Moment hierarchy for the spin-1/2 Heisenberg model on a bond-depleted diamond lattice, J = (1, 1, 1)

Spins 1/2 sit on an infinite diamond lattice with 1/8 of its bonds removed. Its 3D cell has eight sites (A1 to A4, B1 to B4), and A4(0,0,−1) is A4 shifted by (0,0,−1) cells. Each cell's 14 bonds form three symmetry classes:
class 1, J₁ = 1: A1–B2, A2–B1, A3–B3, A4–B4 (making dimers)
class 2, J₂ = 1: A1–A3, A2–A4(0,0,−1) (making dimers)
class 3, J₃ = 1: A1–B1, A1–B1(−1,0,0), A2–B2(0,1,0), A2–B2(1,1,0), A3–B4(0,−1,0), A3–B4(−1,−1,0), A4–B3, A4–B3(1,0,0) (making chains)
H = Σ J Sᵢ·Sⱼ counts each bond once, with ħ = 1. Bound the ground-state energy per site, e.

Bounds and proved ranges are rounded outwards (lower ends down, upper ends up), and a tiny safety margin can shift even round values. Gaps and percentages come from the printed numbers.

Let c₁, c₂, c₃ be the means of ⟨S·S⟩ over each class. Then e = 0.5 c₁ + 0.25 c₂ + c₃. Squares give a first bound. Their four-spin terms cancel by S×S = iS, and an unbonded pair is given its extreme S·S.
Let S be A1's spin, and L₁ the spin of B2, L₂ the spin of A3 and L₃ the sum over B1, B1(−1,0,0). For U = −2.67 S − 0.5 L₁ − 0.22 L₂ − 0.5 L₃ + iS×(L₁ + 0.44 L₂ + L₃) and V = 1.33 + S·(L₁ + 0.44 L₂ + L₃),
  0 ≤ U†·U + V² = 7.115575 + 8.67 S·L₁ + 4.3076 S·L₂ + 8.67 S·L₃ + L₁² + 0.88 L₁·L₂ + 2L₁·L₃ + 0.1936 L₂² + 0.88 L₂·L₃ + L₃².
On average S·L₁ = c₁, S·L₂ = c₂, S·L₃ = 2c₃, L₁² = 0.75, L₁·L₂ ≤ 0.25, L₁·L₃ ≤ 0.5, L₂² = 0.75, L₂·L₃ ≤ 0.5 and L₃² ≤ 2, so 8.67 c₁ + 4.3076 c₂ + 17.34 c₃ ≥ −11.670775.
Multiplying by 0.05767 gives e ≥ −0.67306 + R, with the remainder R = 0.000002 c₁ + 0.00159 c₂ + 0.000003 c₃ (rounded away from zero). Since c₁ ≥ −3/4, c₂ ≥ −3/4 and c₃ ≥ −3/4, R ≥ −0.0012. So e ≥ −0.6743.

Any state bounds e from above. These repeat a unit along the given cell vectors, perhaps with commuting or disjoint gates on top, so that interval arithmetic can evaluate them on the infinite lattice.
optimized unit | repeated by | e ≤
eight unentangled spins | (1,0,0) (0,1,0) (0,0,1) | −0.4375 + 10⁻⁶
eight spins with 14 commuting gates exp(−iθSᶻSᶻ), one a bond, in local axes | (1,0,0) (0,1,0) (0,0,1) | −0.5764
one 16-site cluster | (2,0,0) (0,1,0) (0,0,1) | −0.5401
one 16-site cluster joined by four 4-site gates | (1,1,0) (1,−1,0) (0,0,1) | −0.5846

The matrix ⟨P†Q⟩ over any list of operators is positive semidefinite in every state. A ground state averaged over symmetries keeps its energy, so entries can be equated under translations and 8 point operations, and many vanish or coincide by spin symmetries and time reversal. Optimizing over the remaining entries, or moments, is a semidefinite program, whose dual certificate is verified in interval arithmetic. Lists are centred on A1 and B1, with 1 included, and reach is the sum of an operator's sites' distances from the centre, in bonds. For example, with A1, B2, A3 as sites 0 to 2, the matrix's real part, summed over components, includes
P \ Q | S₀ | S₁ | S₂ | iS₀×S₁ | iS₀×S₂
S₀ | 3/4 | c₁ | c₂ | −c₁ | −c₂
S₁ | c₁ | 3/4 | ⟨S₁·S₂⟩ | c₁ | 0
S₂ | c₂ | ⟨S₁·S₂⟩ | 3/4 | 0 | c₂
iS₀×S₁ | −c₁ | c₁ | 0 | 3/8 − (1/2)c₁ | (1/2)⟨S₁·S₂⟩
iS₀×S₂ | −c₂ | 0 | c₂ | (1/2)⟨S₁·S₂⟩ | 3/8 − (1/2)c₂

rung | operators added (how many at each centre) | moments | e ≥ | relative gap to −0.5846 | uncertified c₁, c₂, c₃ | seconds
1 | Sᵢ to reach 1 (5+4) | 9 | −1.3126 | 125% | −0.75, −0.75, −0.75 | <0.1
2 | Sᵢ to reach 3 (33+30) | 118 | −1.3126 | 125% | −0.75, −0.75, −0.75 | <0.1
3 | Sᵢ·Sⱼ on bonds to reach 3 (13+12) | 160 | −0.8832 | 51% | −0.52, −0.43, −0.52 | <0.1
4 | Sᵢ×Sⱼ on bonds to reach 5 (37+33) | 526 | −0.6403 | 9.5% | −0.38, −0.31, −0.38 | 0.2
5 | rank-2 SᵢSⱼ on bonds to reach 3 (13+12) | 526 | −0.6403 | 9.5% | −0.38, −0.31, −0.38 | 0.2
6 | products of spins two steps apart to reach 2 (45+36) | 1127 | −0.6281 | 7.4% | −0.37, −0.28, −0.37 | 0.7
7 | three-spin products to reach 2 (24+12) | 1219 | −0.6244 | 6.8% | −0.37, −0.29, −0.37 | 1
8 | Sᵢ to reach 4 (68+61); Sᵢ·Sⱼ on bonds to reach 7 (80+72); Sᵢ×Sⱼ on bonds to reach 7 (80+72); rank-2 SᵢSⱼ on bonds to reach 7 (80+72); three-spin products to reach 3 (60+48) | 4329 | −0.6166 | 5.5% | −0.36, −0.29, −0.36 | 38
Rank 2 is the symmetric traceless part of the tensor product, and pairs two steps apart get all three products. Three-spin products live on connected triples, as Sᵢ(Sⱼ·Sₖ) and Sᵢ·(Sⱼ×Sₖ). The levels of a two-arm star require 2c₃ ≥ −1, but rungs 1, 2 and 3 have −1.50, −1.50 and −1.04. Rung 4 has −0.76.

Starting from rung 7's −0.6244, each group of operators is either dropped or extended by one shell, and the extensions' gains were used to choose rung 8:
operators | e ≥ if dropped | next reach (how many) | moments | e ≥ if extended
Sᵢ | −0.6420 | 4 (68+61) | 1821 | −0.6224
Sᵢ·Sⱼ on bonds | −0.6244 | 5 (37+33) | 1523 | −0.6244
Sᵢ×Sⱼ on bonds | −0.6432 | 7 (80+72) | 2353 | −0.6201
rank-2 SᵢSⱼ on bonds | −0.6244 | 5 (37+33) | 1523 | −0.6244
products of spins two steps apart | −0.6280 | not run | – | –
three-spin products | −0.6281 | 3 (60+48) | 1513 | −0.6218
Dropping Sᵢ×Sⱼ on bonds costs most, 0.0188 or 47% of that rung's gap. Of the extensions that were run, that of Sᵢ×Sⱼ on bonds gains most, 0.0043 or 11% of that rung's gap. Adding Sᵢ·Sⱼ on bonds gained 0.4294 at first, but none of that is lost by dropping them now.

Rung 8 raises the −0.6743 worked out above to −0.6166, with a separate certificate that isn't printed. So −0.6166 ≤ e ≤ −0.5846, which is 0.1471 to 0.1791 below the unentangled state's −0.4375. Quantum Monte Carlo on 1536 sites at temperature 1/40 gives an uncertified −0.5944 ± 0.0001, 69% of the way from the lower bound to the upper. Minimizing and maximizing a mean under rung 7 and e ≤ −0.5846 bounds it too.
symmetry-averaged mean | rung 8, uncertified | best trial state | proved range
c₁ | −0.362 | −0.322 | −0.551 to −0.165
c₂ | −0.289 | −0.297 | −0.491 to −0.031
c₃ | −0.363 | −0.350 | −0.444 to −0.242
S·S on A1–A2 (2 steps) | 0.185 | not run | 0.037 to 0.242
S·S on A1–B3 (2 steps) | 0.186 | not run | −0.082 to 0.248
S·S on A1–A4 (3 steps) | −0.159 | not run | −0.317 to 0.155
S·S on A1–A3(1,0,0) (3 steps) | −0.166 | not run | not run
S·S on A1–B4 (4 steps) | 0.171 | not run | not run

At other values of J₃, rung 7 and a state with commuting gates, its repeating unit and angles chosen afresh for each row, give these bounds, beside the rung's uncertified means:
J₃ | e ≥ | e ≤ | relative gap | c₁ | c₂ | c₃ | S·S on A1–A2
0.25 | −0.4157 | −0.3838 | 8.3% | −0.63 | −0.29 | −0.12 | 0.08
0.5 | −0.4638 | −0.4296 | 8.0% | −0.51 | −0.33 | −0.25 | 0.16
0.75 | −0.5371 | −0.4969 | 8.1% | −0.43 | −0.31 | −0.33 | 0.19
1.25 | −0.7199 | −0.6633 | 8.5% | −0.32 | −0.26 | −0.39 | 0.19
1.5 | −0.8208 | −0.7544 | 8.8% | −0.29 | −0.24 | −0.41 | 0.18
2 | −1.0321 | −0.9440 | 9.3% | −0.24 | −0.20 | −0.43 | 0.17